An off-centre donor in a flat parabolic dot

The confinement has ω_x = 1 and ω_y = 1. In effective atomic units and without spin, H = ½p² + ½(x − 3)² + ½y² − 1/r. Enclose E, the lowest level with even parity under y → −y, in the 2D continuum.

Bounds, including intermediate ones, are rounded outwards (lower ones down, upper ones up), and each ε up to which W ≥ 0 is proved is rounded down. Gaps and percentages come from the printed numbers.

Expanded, H = H₀ − 1/r with H₀ = ½p² + ½r² − 3x + 4.5. Its normal modes have Ω = 1 along x; Ω = 1 along y. So its spectrum in the sector starts at E₀ = 1.

Dropping the harmonic terms leaves the Coulomb level n = 1/2, so E ≥ −2. Giving 0.47p² to the attraction puts its level n = 1/2 at −2/0.94. Then H₀ − 0.47p² starts at 1·√0.06 ≥ 0.2449. Together, E ≥ −1.8828. From above, the trial function e^(−λr) with n, abs(m) = 1/2, 0 has ⟨H⟩ = 0.5λ² − 2λ + 4.5 + 0.75/λ², and λ = 2.2 gives E ≤ 2.6750.

To prove E ≥ ε, show that H − ε has no negative eigenvalue. For a share t of the kinetic energy, write H − ε = [t(p² + λ²)/2 − 1/r] + W. The bracket is diagonal in the Sturmians, which are Coulomb functions with the common exponent λ and ⟨1/r⟩ = 1. Its entries are tλn − 1, with n = radial nodes + |m| + ½, so only the first few are negative. If W ≥ 0, then W ≥ WP(PWP)⁻¹PW for any projector P (Aronszajn), and with P on a few Sturmians that leaves a finite matrix. For one function φ, with w = ⟨s, Wφ⟩ on each Sturmian s, the determinant changes sign, so that one negative eigenvalue is lifted, if ⟨φ, Wφ⟩ + Σw²/(tλn − 1) < 0. Sturmians left out of a table have w = 0.

Take t = 0.24, λ = 3 and ε = −0.21. Then H₀ − 0.12p² starts at 1·√0.76 ≥ 0.87177. That is at least ε + tλ²/2 = 0.87, so W ≥ 0. For the single Sturmian φ with n, abs(m) = 1/2, 0,
  Wφ = [1.14/r + 0.21 + ½r² − 3x]φ.
The table has each operator's element between s and φ at λ = 1. By scaling, w is their sum with the weights 0.21/3 = 0.07, 0.5/3³ ≈ 0.018519 and −3/3² ≈ −0.33333, plus 1.14 for s = φ.
s (n, abs(m)) | overlap | r² | x | w | tλn − 1 | w²/(tλn − 1)
1/2, 0 | 1/2 | 3/4 | 0 | 1.189 | −0.64 | −2.209
3/2, 0 | −1/2 | −9/4 | 0 | −0.07667 | 0.08 | 0.07348
3/2, 1 | 0 | 0 | 3/4 | −0.2500 | 0.08 | 0.7813
5/2, 0 | 0 | 9/4 | 0 | 0.04167 | 0.8 | 0.0022
5/2, 1 | 0 | 0 | −√3/4 | 0.1443 | 0.8 | 0.02603
7/2, 0 | 0 | −3/4 | 0 | −0.01389 | 1.52 | 1.3e-4
The last column and ⟨φ, Wφ⟩ = 1.189 add up to −0.14 < 0. That lifts the bracket's only negative entry, so E ≥ −0.21.

Now P takes all Sturmians with n ≤ N. The upper bound is Rayleigh–Ritz's in the same shells, with its own λ, and both are checked in interval arithmetic.
N | functions | λ | t | lower | upper | gap/binding | seconds, given λ
1/2 | 1 | 2.8 | 0.27 | −0.21 | 2.7 | 8.2 | 0.01
3/2 | 3 | 2.3 | 0.2 | 0.36 | 2.2 | 5.2 | 0.01
5/2 | 6 | 1.9 | 0.184 | 0.571 | 1.42 | 2.4 | 0.01
9/2 | 15 | 1.9 | 0.158 | 0.632 | 0.83 | 0.56 | 0.02
13/2 | 28 | 1.9 | 0.1535 | 0.6427 | 0.685 | 0.12 | 0.02
19/2 | 55 | 2.5 | 0.0976 | 0.64491 | 0.6472 | 0.0065 | 0.03
27/2 | 105 | 2.5 | 0.09758 | 0.645020 | 0.645063 | 1.2e-4 | 0.1
39/2 | 210 | 2.5 | 0.09757 | 0.6450281 | 0.64503257 | 1.3e-5 | 0.3
55/2 | 406 | 5 | 0.027 | 0.645032539504 | 0.645032539602 | 2.8e-10 | 0.4
The binding energy obeys 0.354967460398 ≤ E₀ − E ≤ 0.354967460496, and relative gaps use its lower end. The earlier lower bounds fall short of the best upper one by 745% (free atom), 712% (shared kinetic energy) and 241% (one-function projection).

Perturbation theory from −2 adds 4.6875 at first order, and −0.03882 (|m| = 0) and −189/256 (|m| = 1) at second order. Its total, 1.91, is above the best upper bound by 356% of the binding energy.

Keeping only the lowest angular momenta, at N = 39/2 and the same λ, with t searched afresh:
max abs(m) | its weight in ψ at N = 55/2 (uncertified) | lower | upper
0 | 0.2048 | −0.07 | 2.7
1 | 0.3519 | 0.37 | 2.1
2 | 0.2342 | 0.548 | 1.27
3 | 0.1247 | 0.615 | 0.91
4 | 0.0549 | 0.637 | 0.75

At N = 39/2 and λ = 2.5, a small t leaves more Sturmians with tλn < 1, and a large t makes W ≥ 0 fail sooner:
t | 1/(tλ) | W ≥ 0 is proved up to ε = | lower
0.01 | 40.0 | 0.9637 | none found
0.02 | 20.0 | 0.9274 | none found
0.05 | 8.00 | 0.8184 | 0.645013
0.09757 | 4.10 | 0.64505 | 0.6450281
0.19 | 2.11 | 0.3062 | 0.306

The best Ritz function's moments (uncertified), with the first trial's in brackets, are ⟨1/r⟩ ≈ 0.371 (4.40), ⟨x²⟩ ≈ 8.67 (0.155), ⟨y²⟩ ≈ 0.487 (0.155) and ⟨x⟩ ≈ 2.85 (0).

Other levels, bounded the same way:
sector | level | lower | upper | level − E ≥ | ≤
odd in y | 1 | 1.67024 | 1.67025 | 1.02520 | 1.02522

The sector's lowest level of H + gx is concave in g, and its slope is the mean ⟨x⟩. So the chords between lower bounds at ±g and E ≤ 0.645032539602 enclose that mean.
g | lower at g | lower at −g | mean ≥ | ≤
0.9 | 2.351750678436 | −2.368649596200 | 1.8 | 3.4
0.09 | 0.896742834168 | 0.383662652202 | 2.79 | 2.91
0.009 | 0.670645926071 | 0.619322741221 | 2.845 | 2.857